Is there a gap in a qutrit chain with the moves 011 ↔ 101 and 211 ↔ 220?

Each site of an infinite chain has the states |0⟩, |1⟩, |2⟩, and H = Σhᵢ, where hᵢ acts on 3 consecutive sites as 3P₁ + P₂ + 2P₃, with orthogonal projectors on
P₁: 2|011⟩ − |101⟩
P₂: |211⟩ − |220⟩
P₃: |222⟩
Bound Δ, the infimum of the positive spectrum over all finite defects and domain walls between zero-energy states.

All bounds are rounded outwards (lower ones down, upper ones up). The percentage width comes from the printed bounds.

The moves conserve the count N(1) + 2N(2). Up to period 3, the repeating patterns on which no term acts are 0, 1, 02, 12, 001, 002, 012, 021 and 122.

Upper bounds. H maps a finite defect in such patterns only to other shapes and positions of it, and any positive level among these is at least Δ (z is the Bloch phase per step, tried at ±1). A search of hundreds of defects for low levels gave these examples:
- …111 0 111… only hops, in steps of 1. On it 5H = 15 − 6z − 6z⁻¹. At z = 1 this is 3/5.
- …000 222 000… and …000 2211 000… form a closed class, which stays in place. On it 2H = [[5,−1], [−1,1]]. Here the lowest level is (3 − √5)/2 ≤ 0.3820.
- …000 211111 000…, …000 220111 000…, …000 221011 000…, …000 221101 000… and …000 222001 000… form a closed class, which stays in place. On it 10H = [[5,−5,0,0,0], [−5,29,−12,0,0], [0,−12,30,−12,0], [0,0,−12,11,−5], [0,0,0,−5,25]]. Here the lowest level is at most 0.2385.

On 4 sites, h₁+h₂ splits the strings on which it acts into connected classes:
0011 0101 (and 3 more with this spectrum): [[12,−6], [−6,3]]/5, eigenvalues 0, 3
0111 1011 1101: [[12,−6,0], [−6,15,−6], [0,−6,3]]/5, eigenvalues 0, 9/5, 21/5
0211 0220 (and 4 more with this spectrum): [[1,−1], [−1,1]]/2, eigenvalues 0, 1
0222 (and 2 more with this spectrum): 2
2211 2220: [[1,−1], [−1,5]]/2, characteristic polynomial x² − 3x + 1, eigenvalues (3 − √5)/2, (3 + √5)/2
2222: 4

On 5 sites, h₁+h₂+h₃ has these lowest classes:
00111 01011 01101 10011 10101: [[12,−6,0,0,0], [−6,15,−6,0,0], [0,−6,15,0,−6], [0,0,0,12,−6], [0,0,−6,−6,6]]/5, characteristic polynomial x(625x⁴ − 7500x³ + 31725x² − 55350x + 32724), eigenvalues 0, 1.25, 2.59, 3.41, 4.75
00211 00220 (and 18 more with this spectrum): [[1,−1], [−1,1]]/2, eigenvalues 0, 1
00222 (and 9 more with this spectrum): 2
01110 10110 11010 (and 1 more with this spectrum): [[12,−6,0], [−6,15,−6], [0,−6,3]]/5, eigenvalues 0, 9/5, 21/5
01111 10111 11011 11101: [[12,−6,0,0], [−6,15,−6,0], [0,−6,15,−6], [0,0,−6,3]]/5, characteristic polynomial x(x − 3)(25x² − 150x + 153), eigenvalues 0, (15 − 6√2)/5, 3, (15 + 6√2)/5
02211 02220 (and 4 more with this spectrum): [[1,−1], [−1,5]]/2, characteristic polynomial x² − 3x + 1, eigenvalues (3 − √5)/2, (3 + √5)/2
20111 21011 21101 22001: [[24,−12,0,0], [−12,30,−12,0], [0,−12,11,−5], [0,0,−5,5]]/10, characteristic polynomial x(50x³ − 350x² + 663x − 333), eigenvalues 0, 0.805, 1.95, 4.25
21111 22011 22101: [[5,−5,0], [−5,29,−12], [0,−12,6]]/10, characteristic polynomial x(5x² − 20x + 9), eigenvalues 0, (10 − √55)/5, (10 + √55)/5

Lower bounds. Let εₘ be the least nonzero level of m consecutive terms with open ends. Terms more than 2 apart commute, so their products are ≥ 0, and ‖h‖ ≤ 3. Squaring the block and adding its translates, as Knabe did, then gives Δ ≥ (mεₘ − 2² × 3)/(m − 2), which no length below makes positive. More flexibly, a semidefinite program makes Σᵢⱼhᵢhⱼ/(m − |i − j|) − γΣhᵢ/m + Y⊗1 − 1⊗Y ≥ 0 on the block, where Y acts on the excited states of m − 1 terms, within each class of strings that they connect. Over all translates Y cancels and only distant products are missing, so H² ≥ γH and Δ ≥ γ.
m | largest matrix | εₘ ≥ | in the class of | unknowns in Y | γ | seconds
3 | 5 | 0.3819 | 02211 | 19 | fails (≈ −0.36) | 0.04
4 | 9 | 0.2384 | 211111 | 95 | 0.0616 | 0.5
5 | 14 | 0.2384 | 0211111 | 425 | 0.188 | 2
6 | 28 | 0.2215 | 20111111 | 1799 | 0.200 | 8

What mattered at m = 6. Each version of that inequality is limited by a worst block state (uncertified), whose products at distance 0, 1, … add up to about the best γ, in units of its energy. With Y = 0 it has 35, 18, 21, 17, 3, 6% of its energy on successive terms, whereas Y forces equal shares.
version | % of its energy in the leading parts of h | products by distance | γ
Y = 0 | P₂: 48, P₁: 47, P₃: 5 | 1.983, −0.829, −1.507, 0.005, 0.020, 0.004 | none
no products beyond distance 2 | P₁: 85, P₂: 12, P₃: 3 | 2.720, −0.733, −1.995 | none
full | P₂: 57, P₁: 30, P₃: 13 | 1.723, −0.781, −0.760, 0.006, 0.011, 0.002 | 0.200

So 0.200 ≤ Δ ≤ 0.2385, a width of 16% of the upper bound.